Replacing the long-range repulsion in a C₁₂H₁₀ non-Kekulé diradical with two squares by a short-range lower bound

The molecule is C₁₂H₁₀, with the SMILES [CH2]C(=C)C1=C2C([CH2])=CC2=C1C=C. Its 12 carbons, numbered in that order, have one π orbital each, and the 13 bonds are 1–2–3, 4–5–6–7, 8–9–10–11–12, 2–4, 4–10, 5–9 and 6–8. The Hamiltonian is H = −t Σ hᵢⱼ + U Σ nᵢ↑nᵢ↓ + Σ Vᵢⱼ(nᵢ − 1)(nⱼ − 1), where hᵢⱼ = Σσ (c†ᵢσ cⱼσ + h.c.) hops along a bond. Here t = 2.4 eV and U = 11.26 eV. The geometry is idealized as flat, with bonds of 1.4 Å, regular rings, radial bonds from the rings and 120° angles in the chains; 1–2–4–5 and 4–10–11–12 are trans. The last sum has each pair of atoms once. At r Å apart, Vᵢⱼ is Ohno's form U/√(1 + (Ur/14.4)²) rounded to 0.01 eV, which at the shortest distances gives 7.59 eV at 1.40 Å, 6.11 eV at 1.98 Å and 5.25 eV at 2.425 Å.

E₀ is the lowest energy of this finite Pariser–Parr–Pople model with 12 π electrons. How much of the repulsion can a short-range model keep, while staying below it as an operator?

Bounds are rounded outwards (lower ones down, upper ones up), and the uniform repulsion W is rounded down. Errors come from the printed numbers.

Up to one-body terms the repulsion is ½Σᵢⱼ Vᵢⱼnᵢnⱼ, with Vᵢᵢ = U. Some of its rows are:
atom 1: 11.26, 7.59, 5.25, 5.25, 3.60, 2.70, 2.29, 2.54, 3.24, 4.30, 4.06, 2.96
atom 2: 7.59, 11.26, 7.59, 7.59, 4.99, 3.49, 2.91, 3.09, 3.98, 4.99, 3.98, 2.93
atom 3: 5.25, 7.59, 11.26, 5.25, 4.30, 3.31, 3.00, 2.75, 3.24, 3.60, 2.93, 2.32
atom 4: 5.25, 7.59, 5.25, 11.26, 7.59, 4.68, 3.49, 4.26, 6.11, 7.59, 4.99, 3.60
atom 5: 3.60, 4.99, 4.30, 7.59, 11.26, 7.59, 4.99, 6.11, 7.59, 6.11, 3.98, 3.24
atom 6: 2.70, 3.49, 3.31, 4.68, 7.59, 11.26, 7.59, 7.59, 6.11, 4.26, 3.09, 2.75

Put xᵢ = nᵢ − 1, so that Σxᵢ = 0; all eigenvalues below are on such neutral vectors. If V − W is positive semidefinite on them, dropping ½x·(V − W)x can only lower the energy. This is Onsager's argument, and it leaves the repulsion W and a one-body potential. The simpler model's ground state, tried in the full H, also gives an upper bound. A uniform on-site W can be as large as V's least eigenvalue, 1.538 eV, whose charge pattern is (0.07, −0.28, 0.09, 0.46, −0.43, 0.31, −0.09, −0.23, 0.39, −0.42, 0.17, −0.06). With W = 1.53 eV, the dropped term's mean in H's numerical ground state is spread over V's eigenvectors as follows.

eigenvalue v | ⟨x²⟩ along it | ½(v − 1.53)⟨x²⟩
1.538 | 0.6743 | 0.003
2.211 | 0.5447 | 0.185
2.280 | 0.5715 | 0.214
3.371 | 0.5276 | 0.486
3.508 | 0.4696 | 0.464
4.577 | 0.3433 | 0.523
5.923 | 0.2510 | 0.551
6.463 | 0.2235 | 0.551
9.936 | 0.1766 | 0.742
15.034 | 0.0673 | 0.454
17.961 | 0.0713 | 0.586

A small semidefinite program then chooses, for each of three ranges, a W that is positive semidefinite on neutral vectors and makes that mean nearly least, and V − W ⪰ 0 is checked exactly after rounding. The longest-ranged W is not shown. The table has each entry where some W isn't 0.

atom or pair | V | W on-site | W up to one bond
1 | 11.26 | 5.55 | 5.29
2 | 11.26 | 0.14 | 4.75
3 | 11.26 | 4.93 | 5.41
4 | 11.26 | 1.74 | 3.55
5 | 11.26 | 1.51 | 3.54
6 | 11.26 | 0.14 | 3.79
7 | 11.26 | 5.45 | 6.10
8 | 11.26 | 3.74 | 4.60
9 | 11.26 | 0.74 | 3.37
10 | 11.26 | 1.10 | 3.23
11 | 11.26 | 1.75 | 5.41
12 | 11.26 | 4.75 | 6.95
1–2 | 7.59 | 0 | 1.72
2–3 | 7.59 | 0 | 1.84
2–4 | 7.59 | 0 | 1.29
4–5 | 7.59 | 0 | 0.83
4–10 | 7.59 | 0 | 0.79
5–6 | 7.59 | 0 | 0.92
5–9 | 7.59 | 0 | 0.66
6–7 | 7.59 | 0 | 1.76
6–8 | 7.59 | 0 | 0.84
8–9 | 7.59 | 0 | 1.24
9–10 | 7.59 | 0 | 0.81
10–11 | 7.59 | 0 | 1.23
11–12 | 7.59 | 0 | 2.83

Each interacting model's energy is certified by Barta's inequality in Lieb's cone of spin-reflection-positive states, in about 5.7 s. The best determinant found, which breaks spin symmetry with |n↑ − n↓| up to 0.71, gives −23.157 eV, which is 1.428 eV above the last row's upper bound. Errors are measured from that bound, as shares of this correlation energy.

W | largest eigenvalue of V − W | dropped term's mean in H's state | Σ⟨nᵢ↑nᵢ↓⟩ in the simpler model | E₀ ≥ | E₀ ≤ | lower bound's error
none (Hartree) | 17.96 | 7.760 | degenerate | −34.439 | – | 690%
uniform on-site | 16.43 | 4.759 | 2.50 | −30.376 | −23.169 | 406%
on-site | 15.49 | 3.300 | 2.25 | −28.528 | −23.705 | 276%
up to one bond | 10.89 | 1.547 | 2.12 | −26.305 | −24.373 | 120%
up to two bonds | 5.88 | 0.694 | 2.02 | −25.315 | −24.545 | 51%
all of V | 0.00 | 0.000 | 1.96 | −24.586 | −24.585 | –

Cutting V off in the fluctuations x, while keeping the one-body potential, isn't safe. Taking U alone or U and the bonds' Vᵢⱼ as W leaves least eigenvalues of −9.72 and −10.61 eV in V − W, and gives energies of about −14.591 and −40.316 eV, the first of which is above E₀.